Weighted clusters for the spin-1 Heisenberg model on the Cairo pentagonal lattice, J = (−1, 0.5)

Spins 1 sit on the infinite Cairo pentagonal lattice (the dual of the tiling 3².4.3.4). Its 2D cell has six sites (A1, A2, B1 to B4), and B2(0,−1) is B2 shifted by (0,−1) cells. Each cell's ten bonds form two symmetry classes:
class 1, J₁ = −1: A1–B1, A1–B2(0,−1), A1–B3, A1–B4, A2–B1(1,0), A2–B2, A2–B3, A2–B4(1,1) (making a connected net)
class 2, J₂ = 0.5: B1–B2, B3–B4(1,0) (making dimers)
H = Σ J Sᵢ·Sⱼ counts each bond once, with ħ = 1. Bound the ground-state energy per site, e.

Bounds are rounded outwards (lower ones down, upper ones up), and a tiny safety margin can shift even round values. Unless stated otherwise, gaps and percentages come from the printed numbers.

Let c₁, c₂ be the means of ⟨S·S⟩ over each class. Then e = −(4/3)c₁ + (1/6)c₂. Adding angular momenta shows −c₁ ≥ −1 on a bond and c₂ ≥ −2 on a bond. Multiplying by 4/3 and 1/6 and summing gives e ≥ −1.6667.

Any state bounds e from above. These repeat a unit along the given cell vectors, perhaps with commuting or disjoint gates on top, so that interval arithmetic can evaluate them on the infinite lattice.
optimized unit | repeated by | e ≤
six unentangled spins | (1,0) (0,1) | −1.1666
six spins with 10 commuting gates exp(−iθSᶻSᶻ), one a bond, in local axes | (1,0) (0,1) | −1.1666
one 10-site and one 2-site cluster | (1,1) (1,−1) | −1.1666
one 10-site and one 2-site cluster joined by two 3-site and two 2-site gates | (1,1) (1,−1) | −1.1666

For Anderson's cluster bound, spread one cell's total couplings, −8 for c₁ and 1 for c₂, over the matching terms in a cluster, to make an operator W. Averaged over its symmetry copies, ⟨W⟩ = 6e in the ground state, so e ≥ λ/6 for its lowest eigenvalue λ. The weights can be tuned, and other terms added with weights that cancel over equivalent places, since neither changes that average. These are six of 40 clusters tried with tuned weights, each the best trade-off of bound and simplicity in its size range, except V, picked as a weaker contrast:
I, B1 with its three neighbours: B1, B2, A1, A2(−1,0)
II, B1 with two of its three neighbours and two further sites: B1, A1, A2(−1,0), B4, B3(−1,0)
III, B1 with its three neighbours and two further sites: B1, B2, A1, A2(−1,0), B4, B3(−1,0)
IV, a class-1 bond with four of its five neighbours and two further sites: A1, B1, B2, B3, B4, A2(−1,0), B3(−1,0), A2
V, a class-2 bond with its four neighbours and two further sites: B1, B2, A1, A2, A1(0,1), A2(−1,0), B3, B4(0,1)
VI, B1 with its three neighbours and six further sites: B1, B2, A1, A2(−1,0), B3, B4(0,1), A2, A1(0,1), B4, B3(−1,0)

The table has certified lower bounds on e, with the number of free weights in brackets. The gap is from a row's best bound to the best trial state's energy, relative to that energy's magnitude, 1.1666.
cluster | sites | bonds by class | equal weights | tuned weights | added pair terms | added four-site terms | gap | seconds
I | 4 | 2+1 | −1.5635 | none free | none free | none free | 34% | <0.1
II | 5 | 4+1 | −1.3048 | −1.3026 (1) | −1.3021 (2) | none free | 12% | <0.1
III | 6 | 4+2 | −1.3608 | −1.3026 (2) | −1.2274 (6) | none free | 5.2% | 0.2
IV | 8 | 7+2 | −1.3060 | −1.2875 (7) | −1.2060 (32) | −1.2017 (67) | 3.0% | 13
V | 8 | 8+1 | −1.2999 | −1.2993 (1) | −1.2083 (4) | none free | 3.6% | 0.8
VI | 10 | 10+2 | −1.2789 | −1.2538 (5) | −1.1975 (24) | not run | 2.6% | 36
On VI, tuned weights close 22% of the gap from −1.2789 and added pair terms 50%.

Number the sites of VI from 1 to 10. Each row's terms share its weight evenly.
for | terms | equal weight | mean in a ground state of that W | tuned weight
c₁ | 1–3, 1–4 | −1.6 | 0.738 | −2.04
c₁ | 2–7, 2–8 | −1.6 | 0.887 | −1.34
c₁ | 3–5, 4–6 | −1.6 | 0.917 | −1.28
c₁ | 3–9, 4–10 | −1.6 | 0.737 | −2.13
c₁ | 5–7, 6–8 | −1.6 | 0.922 | −1.21
c₂ | 1–2 | 0.5 | −0.444 | 0.54
c₂ | 9–10 | 0.5 | −1.460 | 0.46
Equal weights let c₁ be 0.737 on 3–9 but 0.922 on the equivalent 5–7. Tuning gives these two terms the weights −1.1 and −0.61, and both means become 0.861 in a mixture of the tuned W's lowest states. For total Sᶻ = 5, 6, 7, 8, 9, W's lowest levels are −7.5233, −7.5233, −7.5233, −7.5222, −7.2775, and no other sector goes below the least of them. With these rounded weights, interval Cholesky factorization proves W ≥ −7.5234, so e ≥ −1.2539. The table's −1.2538 comes from a separate certificate, with the weights tuned to seven decimals.

That optimum still tells apart operators that the lattice makes equivalent. Added terms equalize the sets (a), (b) and (c) in turn, each the best of up to four tried, using six of the 19 further free weights.
set | added terms | mean just before its turn | weight
(a) | S·S on 3–4 | 0.708 | 0.66
(a) | S·S on 3–7, 4–8 | 0.472 | −0.98
(a) | S·S on 7–8 | 0.984 | 0.32
(b) | S·S on 1–7, 1–8 | −0.259 | 0.35
(b) | S·S on 2–3, 2–4 | −0.269 | −0.62
(b) | S·S on 3–10, 4–9 | −0.064 | 0.27
(c) | (S·S)² on 3–4 | 1.142 | 0.28
(c) | (S·S)² on 3–7, 4–8 | 1.086 | −0.45
(c) | (S·S)² on 7–8 | 1.155 | 0.17
The seven earlier weights are now −5.28, −1.82, −0.2, −0.58, −0.12, 0.96, 0.04. With this rounding, W ≥ −7.1962, so e ≥ −1.1994, a gain of 0.0545. With unrounded weights, the three steps bring 85%, 11% and 4% of the gain. The table's −1.1975 comes from a separate certificate, with all 24 free weights tuned to seven decimals.

The best lower bound is the table's entry for VI with added pair terms, whose certificate isn't printed. So −1.1975 ≤ e ≤ −1.1666. Diagonalizing 12 sites with periods (1,1) (1,−1) gives an uncertified −1.1826.
uncertified mean | optimum of cluster VI | best trial state | difference × coefficient in e
c₁ | 0.7612 | 1.0000 | −0.3184
c₂ | −1.0945 | 1.0000 | 0.3491
The last column adds up to 0.0307, which differs from cluster VI's gap of 0.0309 owing to rounding.

Retuning cluster IV, without added terms, at other values of J₂ gives these bounds, beside its uncertified means:
J₂ | e ≥ | c₁ | c₂
−0.1 | −1.3667 | 1.00 | 1.00
0.1 | −1.3001 | 1.00 | 1.00
0.3 | −1.2466 | 0.92 | −0.15
0.7 | −1.3630 | 0.79 | −1.30
0.9 | −1.4574 | 0.77 | −1.45
1.3 | −1.6578 | 0.73 | −1.56
Used as a trial state at another J₂, the original ground state has energy e + ((1/3)c₂)(J₂ − 0.5), which can't be below that row's bound. Since e ≤ −1.1666, J₂ = 1.3 gives c₂ ≥ (−1.6578 + 1.1666)/(4/15) ≥ −1.842.